CH₃ torsion in acetyl fluoride: the A–E splitting

The CH₃ group of acetyl fluoride (SMILES CC(=O)F) turns about its C–C bond. In cm⁻¹, on 2π-periodic functions,

H = −5.6 d²/dφ² + V, V = 353(1 − cos 3φ)/2 − 2(1 − cos 6φ)/2.

V was fitted to MP2/def2-TZVPP energies along a relaxed scan, and F = 5.6 comes from the reduced moment of inertia; the rounded numbers define H.

H mixes the waves exp(imφ) only within a class of m modulo 3. Let E_A and E_E be the lowest levels for m ≡ 0 and m ≡ 1, and bound δ = E_E − E_A. All claims are about this model, not about experiment.

Bounds, including derived ones, are rounded outwards (lower ones down, upper ones up). Widths, ratios and the difference of two Ritz values come from the printed numbers.

With c = cos 3φ, V = 174.5 − 176.5c + 2c² ≥ 0. The positive function exp(bc) has local energy Hψ/ψ = V + 50.4(bc − b²(1 − c²)). At b = 1.2 that is 101.924 − 116.02c + 74.576c², least at c = 0.778, so by Barta's inequality both levels are at least 56.80.

In plane waves the diagonal is 5.6m² + 175.5, and m is coupled to m ± 3 by −88.25 and to m ± 6 by 0.5. For E_E keep the 3 waves m = −2, 1, 4, whose diagonal entries are 197.9, 181.1, 265.1. The lowest eigenvector of this block is about (0.548, 0.758, 0.353), and gives E_E ≤ 76.3.

Since V ≥ 0 and E_E ≤ 76.3, on the omitted waves H − E_E is at least the diagonal matrix 5.6m² − 76.3, which is 63.7 at m = −5, 198.1 at m = 7, 282.1 at m = −8 and 483.7 at m = 10, and larger beyond. Eliminating them (a Schur complement) therefore takes at most Σₘ H_am H_mb/(5.6m² − 76.3) from the block, as a matrix in a and b. The corners lose 88.25²/63.7 + 0.5²/282.1 = 122.26 at m = −2 and 88.25²/198.1 + 0.5²/483.7 = 39.314 at m = 4; the off-diagonal entries beside them lose −0.693 and −0.223, and the diagonal loses 0.00519 at m = 1. With 16.0 subtracted from its diagonal, the lowered block has the positive pivots 59.64, 36.55, 1.3. So E_E ≥ 16.0.

Keeping more waves of least |m| in each class gives:

waves | E_A | E_E | δ | width/final δ | time
1 | ≤ 175.5 | ≤ 181.2 | no bound | – | 3 ms
3 | [46.1, 73.6] | [16.0, 76.3] | [−58, 31] | 3700 | 10 ms
5 | [62.56, 63.26] | [62.3, 63.7] | [−1.0, 1.2] | 90 | 20 ms
7 | [62.7831, 62.7917] | [62.804, 62.826] | [0.012, 0.043] | 1.3 | 100 ms
9 | [62.784761, 62.784805] | [62.80911, 62.80927] | [0.02430, 0.02451] | 0.0086 | 60 ms
11 | [62.78476656, 62.78476668] | [62.80913929, 62.80913972] | [0.02437261, 0.02437316] | 2.3×10⁻⁵ | 80 ms

With 1 wave the omitted floor, 50.4 at |m| = 3, is not above the rounded upper bound 175.5, so E_A has no Schur bound. Barta's bound misses E_A by 6.0, or 250 times δ, and the Schur bound overtakes it with 5 waves. The two levels' brackets separate with 7 waves. The difference of two Ritz values is no bound: with 5 waves it is 0.44. For acetyl fluoride the splitting is 730.67 to 730.69 MHz, 0.00435 of the free rotor's value 5.6 cm⁻¹.

Changing one thing at a time:

change | waves | E_A | δ | lower end/0.02437261
CD₃ (F = 3) | 15 | [46.611, 46.612] | [0.0004494, 0.0004495] | 0.0184
CT₃ (F = 2.13) | 17 | [39.503, 39.504] | [2.825×10⁻⁵, 2.826×10⁻⁵] | 0.00116
cos 6φ term dropped | 11 | [63.349, 63.350] | [0.0239369, 0.0239377] | 0.982
coefficient 353 lowered to 300 | 11 | [57.507, 57.508] | [0.04888, 0.04889] | 2.01
coefficient 353 raised to 410 | 13 | [68.020, 68.021] | [0.01206, 0.01207] | 0.495

Without the term in cos 6φ H is Mathieu's operator with q = 353/50.4 ≈ 7.00397. The deep-well formula 302.4·√(2/π)·q^(3/4)·exp(−4√q) gives 0.02625, which is 1.10 times the certified 0.0239369.

Gaps and ratios use the printed bounds unless stated. Intermediate decimals and uncertified values are each rounded from full precision. The final splitting is the row with 11 waves.